A particle in a convex hexagon

The vertices are A(0, 0), B(4, 0), C(5, 1), D(3, 5), E(2, 5) and F(0, 1). Bound the lowest eigenvalue λ of the continuum −∇² with hard walls.

Bounds are rounded outwards (lower ones down, upper ones up), and mean energies are rounded up. Gaps and errors come from the printed bounds.

Each side has a linear function d that vanishes on it, and a point's distance from it is d/|∇d|.

side | function | length | value at (5/2, 2) | length/distance
AB | d₁ = y | 4 | 2 | 2
BC | d₂ = y + 4 − x | √2 | 7/2 | 4/7
CD | d₃ = 11 − 2x − y | 2√5 | 4 | 5/2
DE | d₄ = 5 − y | 1 | 3 | 1/3
EF | d₅ = 2x + 1 − y | 2√5 | 4 | 5/2
FA | d₆ = x | 1 | 5/2 | 2/5

The area is S = 16.5, the perimeter P = 16.3585, and the last column adds up to Q = 8.3048. As 2d₁ + d₃ + d₅ = 12, the inradius is R ≤ 12/(2 + √5 + √5) ≤ 1.855. With j = 2.4048255… the first zero of J₀, the classical inequalities for convex regions give:

name | inequality | bound
Hersch | λ ≥ (π/2R)² | 0.7170
Makai | λ ≥ (πP/4S)² | 0.6063
Faber–Krahn | λ ≥ πj²/S | 1.101
Pólya–Szegő | λ ≤ j²Q/2S | 1.456
Pólya | λ ≤ (πP/2S)² | 2.426

Next, |∇ψ|² = (2/3)(∂yψ)² + (1/7)(2∂xψ − ∂yψ)² + (1/21)(3∂xψ + 2∂yψ)². The longest chords in these directions are 5×(0, 1) (between E and (2, 0)), 2×(2, −1) (between C and (1, 3)) and (11/8)×(3, 2) (between A and (33/8, 11/4)). On a chord t×v, the squared derivative along v costs at least π²/t², so λ ≥ π²(2/75 + 1/28 + 64/2541) ≥ 0.8642.

Barta's bound is the infimum of −∇²φ/φ for a positive φ. With φ = d₁^0.9 d₂^0.1 d₃^0.9 d₄^0.2 d₅^0.9 d₆^0.1 that ratio is

0.09/d₁² + 0.18/d₂² + 0.45/d₃² + 0.16/d₄² + 0.45/d₅² + 0.09/d₆² − 0.18/(d₁d₂) + 1.62/(d₁d₃) + 0.36/(d₁d₄) + 1.62/(d₁d₅) − 0.18/(d₂d₃) + 0.04/(d₂d₄) + 0.54/(d₂d₅) + 0.02/(d₂d₆) − 0.36/(d₃d₄) + 4.86/(d₃d₅) + 0.36/(d₃d₆) − 0.36/(d₄d₅) − 0.36/(d₅d₆).

Exact Bernstein coefficients on 19 triangles show it to be at least 0.836. At (2.5, 1.9), where d = (1.9, 3.4, 4.1, 3.1, 4.1, 2.5), it is 0.8387. This bound is below Faber–Krahn's.

Crouzeix–Raviart elements prove λ₂ ≥ 2.86, so Temple's bound is mean − variance/(2.86 − mean). The trial states are d₁d₂d₃d₄d₅d₆ times a polynomial. The mean energy and variance below belong to the polynomial that is best for Temple, and Rayleigh's upper bound has its own.

degree | terms | mean | variance | Temple | Rayleigh | gap/Rayleigh | time
0 | 1 | 1.3183 | 0.331 | 1.103 | 1.3183 | 16% | 5 ms
1 | 3 | 1.3351 | 0.3024 | 1.136 | 1.305 | 13% | 6 ms
2 | 6 | 1.396 | 0.293 | 1.195 | 1.293 | 7.6% | 7 ms
4 | 15 | 1.444 | 0.296 | 1.234 | 1.287 | 4.1% | 10 ms
6 | 28 | 1.470 | 0.301 | 1.253 | 1.286 | 2.6% | 20 ms
8 | 45 | 1.479 | 0.300 | 1.261 | 1.28503 | 1.9% | 30 ms

Lehmann–Goerisch with 701 quintic finite-element functions gives 1.284676 ≤ λ ≤ 1.284678. Measured from the latter, Temple's error at degree 8 is about 67 times Rayleigh's. At F, with 153.4°, ψ grows as r^1.17, but these polynomials as r².